Laser alignment of bromoalumane at 30 GW/cm²

Treat bromoalumane (SMILES [AlH2][Br]) as a rigid rotor with polarizabilities 9.31, 7.25 and 6.3 Å³ along its principal axes of inertia a, b and c (B3LYP/def2-TZVPPD), in a linearly polarized, nonresonant laser. With no angular momentum about the polarization, a state is a function of the polarization's direction n = (x, y, z) in that frame. In GHz, with L = −i n×∇ on the unit sphere, rounded rotational constants, a coupling of 0.3163 per Å³·GW/cm² and an isotropic shift dropped,

H = 129.9 L_x² + 4.393 L_y² + 4.25 L_z² − 28.6x² − 9y².

Ignoring nuclear spin, bound the ground level E, the distance δ to the lowest level that is odd under n → −n, and the alignment ⟨x²⟩. All claims are about this model, not about experiment.

Bounds, including derived ones, are rounded outwards (lower ones down, upper ones up). Percentages come from the printed numbers.

Write X = x², Y = y² and Z = z², so that X + Y + Z = 1. Since ‖(iL_x − w·yz)ψ‖² ≥ 0, L_x² ≥ w(Z − Y) − w²YZ for any real w, and cyclically for the other axes. The choices w = (−0.0312, 1.686, −1.654) give

129.9 L_x² ≥ −4.05288(Z − Y) − 0.126449856YZ,
4.393 L_y² ≥ 7.406598(X − Z) − 12.487524228ZX,
4.25 L_z² ≥ −7.0295(Y − X) − 11.626793XY,

so H ≥ U ≈ −14.164X − 11.977Y − 11.459Z − 0.126YZ − 12.488ZX − 11.627XY. A quadratic on a triangle is lowest at a corner, or at a stationary point of an edge or of the inside. The corners give −14.164, −11.977 and −11.459, and the stationary points −16.080 at (0.608, 0, 0.392), −16.080 at (0.594, 0.406, 0) and −16.084 at (0.6, 0.202, 0.198). Hence E ≥ −16.09, where the potential alone gives −28.6.

The table shows what each square is worth, with the other w's optimized again. If the w's add to zero, U is the local energy of the exponential of a quadratic form, as in Barta's method. Slack is the distance to the best upper bound below, −14.771900421, relative to the zero-point energy 13.8.

choice | bound | slack
all three free | −16.09 | 9.6%
sum zero: (−0.0312, 1.7, −1.6688) | −16.09 | 9.6%
without 129.9 L_x² | −16.28 | 11%
without 4.393 L_y² | −18.83 | 29%
without 4.25 L_z² | −18.72 | 29%

Here the third free parameter gains almost nothing over Barta's form.

From above, a constant has energy −37.6/3, so E ≤ −12.53, too high by 16% of the zero-point energy. To converge, keep the spherical harmonics of one parity up to degree J (Ritz's upper bound), and among the rest replace the potential by −28.6. That lowers H and leaves only degree J + 2 coupled, while higher degrees lie above 4.25(J + 4)(J + 5) − 28.6.

J (even, odd) | E | odd level | δ | time
0, 1 | [−16.4, −12.5] | [−11.5, −10.3] | [1.0, 6.1] | 8 ms
2, 3 | [−14.779, −14.732] | [−11.1876, −11.1814] | [3.544, 3.598] | 9 ms
4, 5 | [−14.77191, −14.77180] | [−11.1869799, −11.1869723] | [3.58482, 3.58494] | 10 ms
6, 7 | [−14.771900494, −14.771900421] | [−11.186979474, −11.186979464] | [3.58492, 3.58493] | 20 ms

This passes the three squares at J = 2. Without the laser δ would be 8.643, so it is now 0.41 of that. E is concave in the coefficient 28.6 of −x², with slope −⟨x²⟩. It is at least −14.61559 at 28.3 and −14.92892 at 28.9, and at most −14.7719 midway. So (−14.61559 + 14.7719)/0.3 ≤ ⟨x²⟩ ≤ (−14.7719 + 14.92892)/0.3, and the a axis of bromoalumane has 0.5210 ≤ ⟨x²⟩ ≤ 0.5234. The last Ritz state has means (0.522, 0.24, 0.238) for (X, Y, Z), uncertified.

Gaps and ratios use the printed bounds unless stated. Intermediate decimals and uncertified values are each rounded from full precision.